Two strictly correlated electrons in a power-law dot with a super-Gaussian core

In the continuous plane, two electrons have a density ρ that is the sum of a part ∝ exp(−r³), holding 0.8, and a part ∝ (1 + r²/16)⁻⁵, holding 1.2. Pairs at distance d repel with w = 1/d − 1/√(d² + 4). V is the least mean repulsion of any plan, a joint distribution of the two positions with density ρ.

Bounds on the repulsion are rounded outwards (lower ones down, upper ones up). Gaps come from the printed numbers.

The distance is at most r₁ + r₂, with equality on opposite sides of the centre. Its mean is therefore at most ∫rρ ≈ 0.8·0.73849 + 1.2·1.9635 ≈ 2.9470, and as w is falling and convex, V ≥ w(∫rρ) ≥ 0.0585. Convexity also makes it best to match small radii with large ones, since swapping partners brings two distances closer together whenever one pair has both larger radii. With N(r) the mean number within r, the optimal plan has N(r₁) = t and N(r₂) = 2 − t, for t uniform in (0, 1). The two radii meet at r = 1.12.

To bound its energy, cut t into K equal slices. Since w is convex, a pair's mean repulsion in a slice is at least w at its mean distance (Jensen), and at most the chord of w there, drawn across all distances that the positions' ranges allow (w at the least, if they are unbounded). For K = 5, with the chords from unrounded radii:
t | inner radius | outer radius | mean distance | repulsion ≥ | ≤
0 to 0.2 | 0 to 0.416 | 3.01 to ∞ | 0.2758 + 4.032 | 0.0215 | 0.0557
0.2 to 0.4 | 0.416 to 0.604 | 2.25 to 3.01 | 0.5140 + 2.592 | 0.0512 | 0.0563
0.4 to 0.6 | 0.604 to 0.767 | 1.74 to 2.25 | 0.6860 + 1.985 | 0.0747 | 0.0793
0.6 to 0.8 | 0.767 to 0.931 | 1.37 to 1.74 | 0.8476 + 1.545 | 0.0972 | 0.1017
0.8 to 1 | 0.931 to 1.12 | 1.12 to 1.37 | 1.021 + 1.237 | 0.1113 | 0.1150

Averaging over the slices, with the last upper bound standing for V in gap/V:
K | V ≥ | V ≤ | gap/V | time
1 | 0.0585 | 0.4576 | 553% | <0.01 s
2 | 0.0679 | 0.1374 | 96% | <0.01 s
5 | 0.07118 | 0.08160 | 14% | <0.01 s
20 | 0.07210 | 0.07291 | 1.1% | 0.04 s
100 | 0.072199 | 0.072252 | 0.073% | 0.2 s
500 | 0.0722071 | 0.0722112 | 0.0057% | 0.9 s

The dual certificate is the Kantorovich potential u, with u′(r) = w′(r + f), where f is the partner's radius, and u(∞) = 0. Then u(r₁) + u(r₂) − w(d) is greatest on the plan, where it equals 0.2367, so V = ∫ρu − 0.2367. Uncertified values:
r | N(r) | f | w(r + f) | u(r) | u(f)
0.092 | 0.010 | 6.08 | 0.0079 | 0.2365 | 0.0081
0.21 | 0.052 | 4.365 | 0.0183 | 0.2357 | 0.0193
0.36 | 0.151 | 3.30 | 0.0335 | 0.2331 | 0.0371
0.52 | 0.305 | 2.558 | 0.0525 | 0.2278 | 0.0614
0.65 | 0.455 | 2.094 | 0.0699 | 0.2209 | 0.0857
0.77 | 0.604 | 1.734 | 0.0873 | 0.2122 | 0.1118
0.89 | 0.752 | 1.447 | 0.1028 | 0.2009 | 0.1386
1 | 0.879 | 1.26 | 0.1111 | 0.1890 | 0.1589
1.2 | 1.073 | 1.045 | 0.1128 | 0.1657 | 0.1838
1.5 | 1.279 | 0.865 | 0.1000 | 0.1332 | 0.2035
2.2 | 1.583 | 0.618 | 0.0655 | 0.0793 | 0.2228
3.3 | 1.850 | 0.359 | 0.0335 | 0.0370 | 0.2331